Proving the ground-state spin of a seven-site cluster with 13 bonds as the repulsion varies

The seven sites have one orbital each, and the 13 bonds are 1–2–…–7, 1–7, 2–4, 2–6, 2–7, 3–6, 3–7 and 4–7. The Hamiltonian is H = −t Σ hᵢⱼ + Σ εᵢnᵢ + U Σ nᵢ↑nᵢ↓, where hᵢⱼ = Σσ (c†ᵢσ cⱼσ + h.c.) hops along a bond. Here t = 1, so energies are in units of t. The site energy εᵢ is 3 on site 1, and 0 elsewhere.

E(S) is the finite model's lowest energy with eight electrons and total spin S. Which spin is lowest at each point of 0.25 ≤ U ≤ 1.5?

Lower bounds are rounded down, intervals where the spin is proved are rounded inwards, and those that contain a crossing outwards. Percentages come from the printed intervals.

The one-electron levels are −3.942, −0.539, 0, 0.733, 1, 2.129 and 3.619, so eight free electrons close a shell below a gap of 0.267. Values on a grid prove nothing in between, but each E is a minimum of functions linear in U, and so is concave. It therefore lies above the chord through any two lower bounds, between their points, and below the straight line ⟨H(U)⟩ of any one trial state, whose slope is that state's number of doubly occupied sites. The lower bounds below come from verified Cholesky factorizations (the numbers of multiplets are 490 for S = 0 and 588 for S = 1; 0.8 s in all), and the lines from the lowest state at each point, rounded upwards.

U | E(0) ≥ | line above E(0) | E(1) ≥ | line above E(1) | other spins ≥
0.25 | −6.8320 | −7.4884 + 2.626U | −6.6589 | −7.2257 + 2.2677U | −4.6245
0.78 | −5.4721 | −7.4288 + 2.5087U | −5.4725 | −7.1958 + 2.2095U | −3.6259
0.8 | −5.4220 | −7.4256 + 2.5046U | −5.4284 | −7.1941 + 2.2073U | −3.5885
1.5 | −3.7193 | −6.9614 + 2.1615U | −3.9099 | −7.1063 + 2.131U | −2.2975

The lines above E(1) from U = 0.8 and 1.5 meet at U ≈ 1.15072, at a height of −4.6541. The nearest rival chord, under E(0), is at −4.5689 there and clears both ends too, so S = 1 on that whole interval. The points were chosen one at a time, each near the middle of a long stretch that was still open. Using every interval's chords and the lines from its two ends, they decide this much:

point added | proved | share of the range left open
0.25 and 1.5 | S = 0 on (0.25, 0.65); S = 1 on (0.97, 1.5) | 26%
0.8 | S = 0 on (0.25, 0.775); S = 1 on (0.783, 1.5) | 0.64%
0.78 | S = 0 on (0.25, 0.7782); S = 1 on (0.7792, 1.5) | 0.080%

The singlet and the triplet cross somewhere in 0.7782 ≤ U ≤ 0.7792. At U = 0.78 their lines' slopes are 2.5087 and 2.2095, so raising U favours the triplet.